Cluster expansion of a lattice gas on the breathing kagome lattice: how to share the energy among clusters

The infinite breathing kagome lattice has sites (0,0), (2,0), (0,2), repeated with periods (5,0) and (0,5), with metric R² = x² + xy + y². Each site has an occupation n = 0 or 1, and H = Σ V nᵢnⱼ + Σ W nᵢnⱼnₖ − Σ μ nᵢ, counting each pair once, with couplings labelled by symmetry class. W acts on every image of the equilateral triangle (0,0), (2,0), (0,2) (1/3 per site).

class | R² | example | pairs per site
1 | 4 | (0,0) to (2,0) | 1
2 | 9 | (−3,0) to (0,0) | 1

Bound the ground-state energy per site, E₀, for (V₁, V₂, W, μ) = (3, 1, −1, 6), (12, −7, −5, 2) and (3, 1, 1, 4).

With spatial averages θ = ⟨n⟩, P = ⟨nᵢnⱼ⟩ and T = ⟨nᵢnⱼnₖ⟩, the energy per site is E = V₁P₁ + V₂P₂ + (1/3)WT − μθ. If a cluster's energy ε averages to E over its symmetry images, then E₀ ≥ min ε. Equal shares divide each coefficient by the number of such terms in the cluster. Optimized shares, from a linear program, move weight between terms that are congruent under the lattice's symmetries. Consistent marginals also allow differences of congruent products that are not in H, which average to zero too. Every bound is checked exactly on all states. The clusters need not be nested, and a site's letter also stands for its value.

sites | cluster | terms in θ, P₁, P₂, T | states up to symmetry
5 | a (0,−3), b (−3,0), c (0,0), d (2,0), e (0,2) | 5, 3, 3, 1 | 20
6 | a (0,0), b (2,0), c (5,0), d (7,0), e (0,2), f (5,2) | 6, 6, 1, 2 | 36
9 | a (0,0), b (2,0), c (5,0), d (7,0), e (0,2), f (5,2), g (0,5), k (2,5), l (0,7) | 9, 9, 3, 3 | 104
12 | a (5,−3), b (0,0), c (2,0), d (5,0), e (7,0), f (0,2), g (5,2), k (−3,5), l (0,5), m (2,5), o (5,5), p (0,7) | 12, 9, 9, 3 | 752

The 5-site cluster can be checked by hand. The table below lists its states up to symmetry, with their sums of the terms in θ, P₁, P₂, T, and their energies.
For (3, 1, −1, 6), equal shares for (θ, P₁, P₂, T) are (−6/5, 1, 1/3, −1/3), which gives ε₁ ≥ −52/15. Adding −(2/15)(d + e) − (2/15)c + (1/5)(a + b) − (1/3)(ac + bc) + (2/3)ab, which averages to 0, gives ε₁′ ≥ −8/3.
For (12, −7, −5, 2), equal shares are (−2/5, 4, −7/3, −5/3), which gives ε₂ ≥ −41/5. Adding −(13/5)(d + e) + (13/5)(a + b), which averages to 0, gives ε₂′ ≥ −3.
For (3, 1, 1, 4), equal shares are (−4/5, 1, 1/3, 1/3), which gives ε₃ ≥ −31/15. Adding −(1/5)(d + e) − (8/15)c + (7/15)(a + b), which averages to 0, gives ε₃′ ≥ −4/3.

abcde | sums of its terms | 15ε₁ | 3ε₁′ | 15ε₂ | 15ε₂′ | 15ε₃ | 3ε₃′
00000 | 0, 0, 0, 0 | 0 | 0 | 0 | 0 | 0 | 0
00001 | 1, 0, 0, 0 | −18 | −4 | −6 | −45 | −12 | −3
00011 | 2, 1, 0, 0 | −21 | −5 | 48 | −30 | −9 | −3
00100 | 1, 0, 0, 0 | −18 | −4 | −6 | −6 | −12 | −4
00101 | 2, 1, 0, 0 | −21 | −5 | 48 | 9 | −9 | −4
00111 | 3, 3, 0, 1 | −14 | −4 | 137 | 59 | 14 | 0
01000 | 1, 0, 0, 0 | −18 | −3 | −6 | 33 | −12 | −1
01001 | 2, 0, 0, 0 | −36 | −7 | −12 | −12 | −24 | −4
01010 | 2, 0, 0, 0 | −36 | −7 | −12 | −12 | −24 | −4
01011 | 3, 1, 0, 0 | −39 | −8 | 42 | 3 | −21 | −4
01100 | 2, 0, 1, 0 | −31 | −7 | −47 | −8 | −19 | −4
01101 | 3, 1, 1, 0 | −34 | −8 | 7 | 7 | −16 | −4
01110 | 3, 1, 1, 0 | −34 | −8 | 7 | 7 | −16 | −4
01111 | 4, 3, 1, 1 | −27 | −7 | 96 | 57 | 7 | 0
11000 | 2, 0, 1, 0 | −31 | −3 | −47 | 31 | −19 | −1
11001 | 3, 0, 1, 0 | −49 | −7 | −53 | −14 | −31 | −4
11011 | 4, 1, 1, 0 | −52 | −8 | 1 | 1 | −28 | −4
11100 | 3, 0, 3, 0 | −39 | −7 | −123 | −45 | −21 | −3
11101 | 4, 1, 3, 0 | −42 | −8 | −69 | −30 | −18 | −3
11111 | 5, 3, 3, 1 | −35 | −7 | 20 | 20 | 5 | 1

For (3, 1, −1, 6), take vacancies only where y ≡ 2 mod 5 (3-site cell). Its moments (θ, P₁, P₂, T) are (2/3, 1/3, 1/3, 0), so E₀ ≤ −8/3. The table gives a lowest state of each cluster under equal shares, and its lower bounds. Gaps, in brackets, are relative to the ordering energy (a uniformly random configuration’s energy minus this one’s), −49/24 + 8/3 = 5/8. Consistent marginals gain nothing over optimized shares on these clusters.

sites | lowest state | equal | optimized
5 | 11011 | −52/15 (128%) | −8/3
6 | 101111 | −19/6 (80%) | −8/3
9 | 101110011 | −3 (53%) | −8/3
12 | 110111010111 | −19/6 (80%) | −8/3

So E₀ = −8/3. On 5 sites equal shares pick 11011, which, averaged over the cluster's symmetries, gives ⟨ab⟩ = 1 but ⟨ac⟩ = 0, although these are congruent.

For (12, −7, −5, 2), take particles only where x − y ≡ 0 mod 3 (9-site cell). Its moments are (1/3, 0, 1/3, 0), so E₀ ≤ −3. Gaps, in brackets, are relative to the ordering energy, 1/24 + 3 = 73/24. Consistent marginals gain nothing over optimized shares on these clusters.

sites | lowest state | equal | optimized
5 | 11100 | −41/5 (171%) | −3
6 | 011000 | −23/3 (153%) | −3
9 | 011011110 | −13/3 (44%) | −3
12 | 100001111110 | −9/2 (49%) | −3

So E₀ = −3. On 5 sites equal shares pick 11100, which gives ⟨a⟩ = 1 but ⟨d⟩ = 0.

For (3, 1, 1, 4), take the structure found for (3, 1, −1, 6). Its moments are (2/3, 1/3, 1/3, 0), so E₀ ≤ −4/3. Gaps, in brackets, are relative to the ordering energy, −23/24 + 4/3 = 3/8. Consistent marginals gain nothing over optimized shares on these clusters.

sites | lowest state | equal | optimized
5 | 11001 | −31/15 (196%) | −4/3
6 | 010111 | −5/3 (89%) | −3/2 (44%)
9 | 101110011 | −5/3 (89%) | −3/2 (44%)
12 | 110010010011 | −2 (178%) | −4/3

So E₀ = −4/3.

The linear programs for the two largest clusters took 0.05 s on 9 sites and 0.2 s on 12 sites.